The anatomy of a DQG certificate for H₃SiCO with Si–C at 2.3 Å, (7e, 7o)

The model geometry is Cs, with these bond lengths in Å: C–O 1.17; Si–C 1.93; Si–H1 1.49; Si–H2, Si–H3 1.49. Angles: O–C–Si 135°, H1–Si–C 118°, H2–Si–C 104°. Dihedrals: H2–Si–C–O −122°, H1–Si–C–O 0°. From there Si–C is set to 2.3 Å, the pieces moving rigidly. H is the Coulomb Hamiltonian of 7 electrons in the 7 natural orbitals of a ²A′ CASSCF/def2-SVP solution, with 12 inner orbitals (10 a′, 2 a″) kept full. This finite model is defined by its integrals in double precision, and its lower bounds say nothing about the continuum.

Orbitals (Cs labels; main atomic weights):
1 (a′): σ(C–O); O 2p 62%, C 2p 28%
2 (a′): π(C–O); O 2p 70%, C 2p 28%
3 (a″): π(C–O); O 2p 70%, C 2p 29%
4 (a′): mixed; Si 3p 34%, C 2p 27%, O 2p 14%
5 (a″): π*(C–O); C 2p 64%, O 2p 27%
6 (a′): σ*(Si–C); C 2p 37%, Si 3p 15%, O 2p 12%, non-valence 24%
7 (a′): σ*(C–O); C 2p 36%, O 2p 18%, C 2s 16%, non-valence 14%

The determinant Φ with occupations |2221000⟩ and unpaired spins up lies at −403.1440 hartree. E is H's lowest doublet eigenvalue, in millihartree (mEh) from there, and −E will be called the correlation energy. Which spin and symmetry blocks of the D, Q and G conditions carry the lower bound, and which squares hold its slack?

Energy bounds are rounded outwards (lower ones down, upper ones up). The gaps and percentages that follow come from the printed numbers, except the channels' shares in Φ and Ψ, which are rounded to add up to 100%.

⟨H⟩ is linear in the one- and two-electron density matrices (the moments), so its minimum under conditions that every state obeys is a lower bound, here certified in interval arithmetic. The minimizing moments are called the optimum. With annihilators a, occupations n = a†a and their total N, ⟨B†B⟩ ≥ 0 for any linear combination B of monomials aa (D), a†a† (Q) or a†a (G). For aaa (T1) or a†aa (T2), the three-electron terms cancel in ⟨B†B + BB†⟩ ≥ 0. T2′ is ⟨B†B + CC†⟩ ≥ 0, where C is of type a†aa and B adds single annihilators to it. The moments are averaged over the doublet (Φ's and Ψ's below, too), and obey the sum rules ⟨S²⟩ = 3/4 and ⟨X(N − 7)⟩ = 0 for X = 1 or a†a. So the 7 electrons form 15/2 singlet and 27/2 triplet pairs, as do the 7 holes. The singlet operators are P(p,q) = (a_p↑a_q↓ + a_q↑a_p↓)/√2, P(p,p) = a_p↑a_p↓ and C(p,q) = (a†_p↑a_q↑ + a†_p↓a_q↓)/√2, and the triplets are represented by R(p,q) = a_p↑a_q↑ and M(p,q) = a†_p↑a_q↓. Each condition thus splits into a singlet and a triplet channel, which are matrices with a row for each operator.

Full CI (404 ²A′ functions) gives a state Ψ with the leading weights |2221000⟩ 0.947, |2201200⟩ 0.012, |2111110⟩ 0.0089, |1211101⟩ 0.0065, |2112100⟩ 0.0045, |1121011⟩ 0.0041 and occupations 1.980, 1.965, 1.950, 1.007, 0.050, 0.029, 0.020. Ψ proves E ≤ −124.796 and is numerically exact, so a lower bound's gap to that is its own slack. DQG gives E ≥ −133.81 in 0.09 s, a gap of 9.014 mEh, or 7.2% of the correlation energy.

The multipliers found write H − L = Σ w B†B, with L the bound and w ≥ 0 in mEh, up to the sum rules and the spin average. So in Φ the squares add up to −L = 133.81 mEh. These are the largest, with the leading terms of each normalized B (all such details are uncertified).
block | terms of B that annihilate Φ | its other terms | w | ⟨B†B⟩ in Φ | product
G singlet A′ | 0.72 C(1,7) − 0.39 C(2,6) − 0.39 C(3,5) + … | 0.18 C(4,4) − 0.16 C(5,3) − 0.12 C(6,2) + 0.10 C(7,1) − 0.10 C(4,2) + … | 1847 | 0.055 | 102
G triplet A′ | 0.60 M(1,7) − 0.40 M(2,6) − 0.36 M(3,5) + … | 0.07 M(5,3) − 0.05 M(7,1) + 0.05 M(6,2) + 0.05 M(4,2) + 0.01 M(4,4) + … | 954 | 0.011 | 10.5
D singlet A′ | 0.74 P(7,7) + 0.49 P(6,6) + 0.38 P(5,5) + … | 0.07 P(3,3) + 0.07 P(2,2) + 0.06 P(1,1) + … | 368 | 0.012 | 4.42
G singlet A′ | 0.66 C(1,7) + 0.49 C(3,5) + 0.39 C(2,6) + … | −0.23 C(4,4) + 0.06 C(4,2) + 0.05 C(5,3) + 0.05 C(2,2) + 0.04 C(6,4) + … | 573 | 0.0077 | 4.41
That is 91% of the sum.

In Ψ they add up to the gap, and the bound would be exact if every B annihilated Ψ. These are the largest there.
block | terms of B that annihilate Φ | its other terms | w | ⟨B†B⟩ in Ψ | product
G singlet A′ | 0.72 C(1,7) − 0.39 C(2,6) − 0.39 C(3,5) + … | 0.18 C(4,4) − 0.16 C(5,3) − 0.12 C(6,2) + 0.10 C(7,1) − 0.10 C(4,2) + … | 1847 | 0.00059 | 1.09
G singlet A′ | 0.66 C(1,7) + 0.49 C(3,5) + 0.39 C(2,6) + … | −0.23 C(4,4) + 0.06 C(4,2) + 0.05 C(5,3) + 0.05 C(2,2) + 0.04 C(6,4) + … | 573 | 0.0010 | 0.573
G triplet A′ | 0.83 M(1,6) − 0.36 M(3,5) − 0.22 M(2,7) + … | −0.07 M(4,4) + 0.04 M(7,2) + 0.04 M(5,3) + 0.04 M(6,4) − 0.02 M(6,1) | 196 | 0.0027 | 0.529
G triplet A′ | 0.60 M(1,7) − 0.40 M(2,6) − 0.36 M(3,5) + … | 0.07 M(5,3) − 0.05 M(7,1) + 0.05 M(6,2) + 0.05 M(4,2) + 0.01 M(4,4) + … | 954 | 0.00045 | 0.429
That is 29% of the sum.

Each channel's share of those two sums, over all its squares before rounding, and the bound without it:
channel | rows | in Φ | in Ψ | E ≥ without it | factor on the gap
D singlet | 28 | 4% | 9% | −143.79 | ×2.11
D triplet | 21 | < 1% | 7% | −135.96 | ×1.24
Q singlet | 28 | 4% | 7% | −137.83 | ×1.45
Q triplet | 21 | < 1% | 2% | −134.42 | ×1.07
G singlet | 49 | 81% | 53% | −773 | ×71.9
G triplet | 49 | 11% | 22% | −145.0 | ×2.24

Without the G singlet, the optimum violates G, for example on orbitals 1 [σ(C–O)], 3 [π(C–O)], 5 [π*(C–O)] and 7 [σ*(C–O)]. Take B₁ = a†₅↑a₃↑, B₂ = a†₃↓a₅↓ and B₃ = a†₁↑a₇↑.
rounded mean of | Ψ | optimum
B₁†B₁ = n₃↑(1−n₅↑) = n₃↑ − n₃↑n₅↑ | 0.974 | 0.878
B₂†B₂ = (1−n₃↓)n₅↓ = n₅↓ − n₃↓n₅↓ | 0.024 | 0.121
B₃†B₃ = (1−n₁↑)n₇↑ = n₇↑ − n₁↑n₇↑ | 0.009 | 0.104
B₁†B₂ = a†₃↑a₅↑a†₃↓a₅↓ = a†₃↑a†₃↓a₅↓a₅↑ | −0.113 | −0.311
B₁†B₃ = a†₃↑a₅↑a†₁↑a₇↑ = −a†₁↑a†₃↑a₇↑a₅↑ | 0.032 | 0.313
B₂†B₃ = a†₅↓a₃↓a†₁↑a₇↑ = −a†₁↑a†₅↓a₇↑a₃↓ | −0.009 | 0.003
For B = B₁ + 2B₂ − 2B₃, the last column gives ⟨B†B⟩ = 0.878 + 4×0.121 + 4×0.104 − 4×0.311 − 4×0.313 − 8×0.003 = −0.742, against 0.598 in Ψ.

Without the G triplet, the optimum violates G, for example on orbitals 1 [σ(C–O)] and 7 [σ*(C–O)]. Take B₁ = a†₁↑a₁↓ and B₂ = a†₇↑a₇↓.
rounded mean of | Ψ | optimum
B₁†B₁ = (1−n₁↑)n₁↓ = n₁↓ − n₁↑n₁↓ | 0.007 | 0.002
B₂†B₂ = (1−n₇↑)n₇↓ = n₇↓ − n₇↑n₇↓ | 0.007 | 0.001
B₁†B₂ = a†₁↓a₁↑a†₇↑a₇↓ = a†₁↓a†₇↑a₇↓a₁↑ | −0.005 | −0.007
In the last column the cross term's size exceeds the Cauchy–Schwarz limit √(0.002×0.001) = 0.001. For B = B₁ + B₂, ⟨B†B⟩ = 0.002 + 0.001 − 2×0.007 = −0.011, against 0.004 in Ψ.

Without the D singlet, the optimum violates D, for example on orbitals 4 [mixed] and 6 [σ*(Si–C)]. Take B₁ = a₄↓a₄↑ and B₂ = a₆↓a₆↑.
rounded mean of | Ψ | optimum
B₁†B₁ = n₄↑n₄↓ | 0.009 | 0.019
B₂†B₂ = n₆↑n₆↓ | 0.005 | 0.012
B₁†B₂ = a†₄↑a†₄↓a₆↓a₆↑ | 0.000 | −0.066
In the last column the cross term's size exceeds the Cauchy–Schwarz limit √(0.019×0.012) = 0.015. For B = B₁ + B₂, ⟨B†B⟩ = 0.019 + 0.012 − 2×0.066 = −0.101, against 0.014 in Ψ.

Without the Q singlet, the optimum violates Q, for example on orbitals 2 [π(C–O)] and 4 [mixed]. Take B₁ = a†₂↑a†₂↓ and B₂ = a†₄↑a†₄↓.
rounded mean of | Ψ | optimum
B₁†B₁ = (1−n₂↑)(1−n₂↓) = 1 − n₂↑ − n₂↓ + n₂↑n₂↓ | 0.007 | 0.008
B₂†B₂ = (1−n₄↑)(1−n₄↓) = 1 − n₄↑ − n₄↓ + n₄↑n₄↓ | 0.002 | 0.000
B₁†B₂ = a₂↓a₂↑a†₄↑a†₄↓ = a†₄↑a†₄↓a₂↓a₂↑ | −0.001 | −0.047
In the last column B₂ has a mean square of about zero, which by Cauchy–Schwarz leaves no room for such a cross term. For B = B₁ + B₂, ⟨B†B⟩ = 0.008 + 0.000 − 2×0.047 = −0.086, against 0.007 in Ψ.

Without the D triplet, the optimum violates D, for example on orbitals 1 [σ(C–O)] and 7 [σ*(C–O)]. For B = a₇↑a₁↑, B†B = n₁↑n₇↑ has the mean 0.0010 in Ψ, but −0.0008 in that optimum.

Dropping a single symmetry block of G gives these lower bounds, and factors on the gap.
symmetry | rows | singlet | triplet
A′ | 29 | −769 (×71.5) | −144.9 (×2.23)
A″ | 20 | −141.96 (×1.90) | −133.92 (×1.01)

Adding three-index channels to DQG, one at a time:
added | rows | E ≥ | gap closed | seconds
T1 doublet | 112 | −129.30 | 50% | 0.2
T1 quartet | 35 | −132.09 | 19% | 0.1
T2′ doublet | 350 | −125.474 | 92% | 1.0
T2′ quartet | 147 | −129.78 | 45% | 0.2
all four | 644 | −125.473 | 92% | 1.3